Choosing moments to bound the energy of a C₁₂H₁₂ non-Kekulé diradical with one hexagon in the Hubbard model

The molecule is C₁₂H₁₂, with the SMILES [CH2]C=Cc1cccc(C([CH2])=C)c1. Its 12 carbons, numbered in that order, have one π orbital each, and the 12 bonds are 1–2–…–10, 4–12, 8–12 and 9–11. The Hamiltonian is H = −t Σ hᵢⱼ + U Σ nᵢ↑nᵢ↓, where hᵢⱼ = Σσ (c†ᵢσ cⱼσ + h.c.) hops along a bond. Here t = 1 and U = 2, so energies are in units of t.

E₀ is the lowest energy of this finite lattice model with 12 π electrons. Which of 11 families of constraints raise a lower bound on it most cheaply?

Bounds are rounded outwards (lower ones down, upper ones up), and in the table of candidates, shares between 1.5% and 2% are rounded down. Unless stated otherwise, gaps and percentages come from the printed numbers.

The Hückel levels are ±2.265, ±1.789, ±1.414, ±1, ±0.818 and 0 (twice), so 12 free electrons leave an open shell, with two in the two orbitals at 0, at a total of −14.57. With the interaction, the best determinant found, which breaks spin symmetry with |n↑ − n↓| up to 0.69, gives E₀ ≤ −9.175, and a Lanczos vector of spin 0 over 853,776 determinants gives E₀ ≤ −9.838. Their difference, 0.663, serves as the correlation energy.

A ground state makes the matrix ⟨A†B⟩ positive semidefinite for A, B in any list of operators, and has ⟨A†(Σnᵢ − 12)⟩ = 0, so the least ⟨H⟩ under these conditions is a lower bound. The first list has 1, cᵢσ, nᵢ, nᵢ↑nᵢ↓, cᵢ↑cᵢ↓, the spins Sᵢ and their adjoints. Averaging over spin rotations, particle–hole conjugation and the symmetry (10↔11) leaves 265 unknown moments, and the bound is −14.574, which up to rounding is no better than dropping the interaction. No state has the optimal moments found. They make atom 9 empty, single and double with probabilities p₀ = 0.000, p₁ = 1.000 and p₂ = 0.000, for which Cauchy–Schwarz limits √(⟨h₈₉⟩² + ⟨h₉,₁₀⟩² + ⟨h₉,₁₁⟩²) to √(8p₁)(√p₀ + √p₂) = 0.00, yet they have √(0.698² + 1.323² + 1.323²) = 2.00.

At atom 4 the equations of motion are
  [c₄↑, H] = −c₃↑ − c₅↑ − c₁₂↑ + 2n₄↓c₄↑,
  [n₄↓c₄↑, H] = 2n₄↓c₄↑ − (n₄↓c₃↑ − S⁻₄c₃↓ + c†₃↓c₄↑c₄↓) − (n₄↓c₅↑ − S⁻₄c₅↓ + c†₅↓c₄↑c₄↓) − (n₄↓c₁₂↑ − S⁻₄c₁₂↓ + c†₁₂↓c₄↑c₄↓).
They suggest some of these 11 candidates, each taken together with adjoints, spin-rotated images and i ↔ j:
- Hubbard operators: nᵢ↓cᵢ↑ on the 12 atoms
- bond hops: c†ᵢσ cⱼσ′ on the 12 bonds
- bond pairs: cᵢσ cⱼσ′ on the 12 bonds
- spin-dressed electrons: Sᶻᵢcⱼ↑ + S⁻ᵢcⱼ↓ on the 12 bonds
- charge-dressed electrons: nᵢcⱼ↑ on the 12 bonds
- pair-dressed holes: c†ⱼ↓cᵢ↑cᵢ↓ on the 12 bonds
- exchange operators: Sᵢ·Sⱼ on the 12 bonds
- spin twists: Sᵢ×Sⱼ on the 12 bonds
- distant spin dressings: Sᶻᵢcₖ↑ + S⁻ᵢcₖ↓ on the 15 pairs i, k two bonds apart
- distant hops: c†ᵢσ cₖσ′ on the 15 pairs i, k two bonds apart
- two-site density matrices: ρ ⪰ 0 on the 12 bonds

Each round tries every candidate left. The table gives the share of the remaining gap that it closes, and in brackets the moments that it adds. Of those that close at least 2% and a third of the round's largest share, the best per added moment is kept. A row ends when its family is kept. We stop after six rounds. Figures for sets whose bounds aren't printed use unrounded values.

candidate | round 1 | round 2 | round 3 | round 4 | round 5 | round 6
Hubbard operators | 86% (81) | 79% (70)
bond hops | 79% (310) | 70% (310) | 9% (310) | 15% (296) | 2% (269) | 2% (255)
bond pairs | 42% (112) | 25% (112) | 0% (112) | 0.1% (98) | 0.1% (98) | <0.1% (84)
spin-dressed electrons | 0% (209) | 46% (198) | 59% (298)
charge-dressed electrons | 57% (209) | 37% (198) | 20% (298) | 10% (466) | 8% (652)
pair-dressed holes | 47% (185) | 24% (185) | 12% (285) | 9% (480) | 8% (666) | 26% (820)
exchange operators | 0% (156) | 0% (156) | 0% (156) | 0% (156) | 0% (156) | 0% (156)
spin twists | 0% (56) | 18% (56) | 4% (56) | 7% (56) | 0.3% (56) | 0.2% (56)
distant spin dressings | 0% (279) | 13% (279) | 44% (398) | 49% (644)
distant hops | 0% (570) | 11% (570) | 1.6% (543) | 18% (499) | <0.1% (452) | 0.1% (408)
two-site density matrices | 31% (11)

round | added | moments | largest block | seconds for the kept set | E₀ ≥ | gap/correlation energy
1 | two-site density matrices | 276 | 12 | 0.3 | −13.101 | 492%
2 | Hubbard operators | 346 | 22 | 0.3 | −10.509 | 101%
3 | spin-dressed electrons | 644 | 44 | 0.6 | −10.112 | 41%
4 | distant spin dressings | 1288 | 71 | 2.1 | −9.978 | 21%
5 | charge-dressed electrons | 1940 | 93 | 5.1 | −9.967 | 19%
6 | pair-dressed holes | 2760 | 115 | 13 | −9.933 | 14%

The spin-dressed electrons work together with the two-site density matrices: they raise the bound by under 0.001 in round 1, but by 1.513 in round 2. Once the Hubbard operators are in, the gain from bond hops falls from 2.289 to 0.063. Leaving one family out of the final set multiplies its gap by 1.00 (two-site density matrices), 5.5 (Hubbard operators), 2.4 (spin-dressed electrons), 2.1 (distant spin dressings), 1.36 (charge-dressed electrons) and 1.36 (pair-dressed holes).

Here are some uncertified moments of the optima found, beside the symmetry-averaged trial state's. Spin correlations are left out where the energy needn't fix them yet.

moment | round 1 | round 2 | round 6 | trial state
⟨n₁↑n₁↓⟩ | 0.065 | 0.096 | 0.119 | 0.122
⟨n₂↑n₂↓⟩ | 0.065 | 0.161 | 0.170 | 0.172
⟨n₃↑n₃↓⟩ | 0.065 | 0.114 | 0.145 | 0.148
⟨n₄↑n₄↓⟩ | 0.046 | 0.170 | 0.190 | 0.195
⟨n₅↑n₅↓⟩ | 0.063 | 0.140 | 0.167 | 0.176
⟨h₁₂⟩ | 1.348 | 1.430 | 1.395 | 1.400
⟨h₂₃⟩ | 1.348 | 1.143 | 1.141 | 1.139
⟨h₃₄⟩ | 1.044 | 0.994 | 0.969 | 0.919
⟨h₄₅⟩ | 1.140 | 1.059 | 1.080 | 1.099
⟨h₄,₁₂⟩ | 1.153 | 1.084 | 1.097 | 1.123
⟨S₁·S₂⟩ | – | – | −0.344 | −0.342
⟨S₂·S₃⟩ | – | – | −0.231 | −0.224
⟨S₃·S₄⟩ | – | – | −0.156 | −0.135
⟨S₄·S₅⟩ | – | – | −0.181 | −0.179

The mean occupations per one-electron orbital, each rounded on its own, are:

level | round 1 | round 2 | round 6 | trial state
−2.265 | 1.997 | 1.976 | 1.963 | 1.963
−1.789 | 1.994 | 1.963 | 1.950 | 1.949
−1.414 | 1.995 | 1.943 | 1.935 | 1.933
−1.000 | 1.993 | 1.894 | 1.917 | 1.921
−0.818 | 1.994 | 1.853 | 1.882 | 1.899
0.000 | 1.000 | 1.000 | 1.000 | 1.000
0.818 | 0.006 | 0.147 | 0.118 | 0.101
1.000 | 0.007 | 0.106 | 0.083 | 0.079
1.414 | 0.005 | 0.057 | 0.065 | 0.067
1.789 | 0.006 | 0.037 | 0.050 | 0.051
2.265 | 0.003 | 0.024 | 0.037 | 0.037

With the multipliers checked in interval arithmetic, the families kept give −9.933 ≤ E₀ ≤ −9.838. For other values of U, here is the bracket with the first list and Hubbard operators, and the share of it that one more family closes.

U | 1 | 4 | 8 | 16
E₀ ≤ | −11.988 | −6.759 | −3.844 | −2.000
E₀ ≥ | −12.316 | −7.928 | −5.103 | −2.855
bond hops | 2% | 7% | 5% | 3%
bond pairs | 0% | 0% | 0% | 0%
spin-dressed electrons | 62% | 55% | 56% | 58%
charge-dressed electrons | 14% | 20% | 20% | 16%
pair-dressed holes | 10% | 7% | 5% | 2%
exchange operators | 0% | 0% | 0% | 0%
spin twists | 0% | 0% | 0% | 0%
distant spin dressings | 56% | 30% | 19% | 10%
distant hops | 0% | 0% | 0% | 0%
two-site density matrices | 0% | 0% | 0% | 0%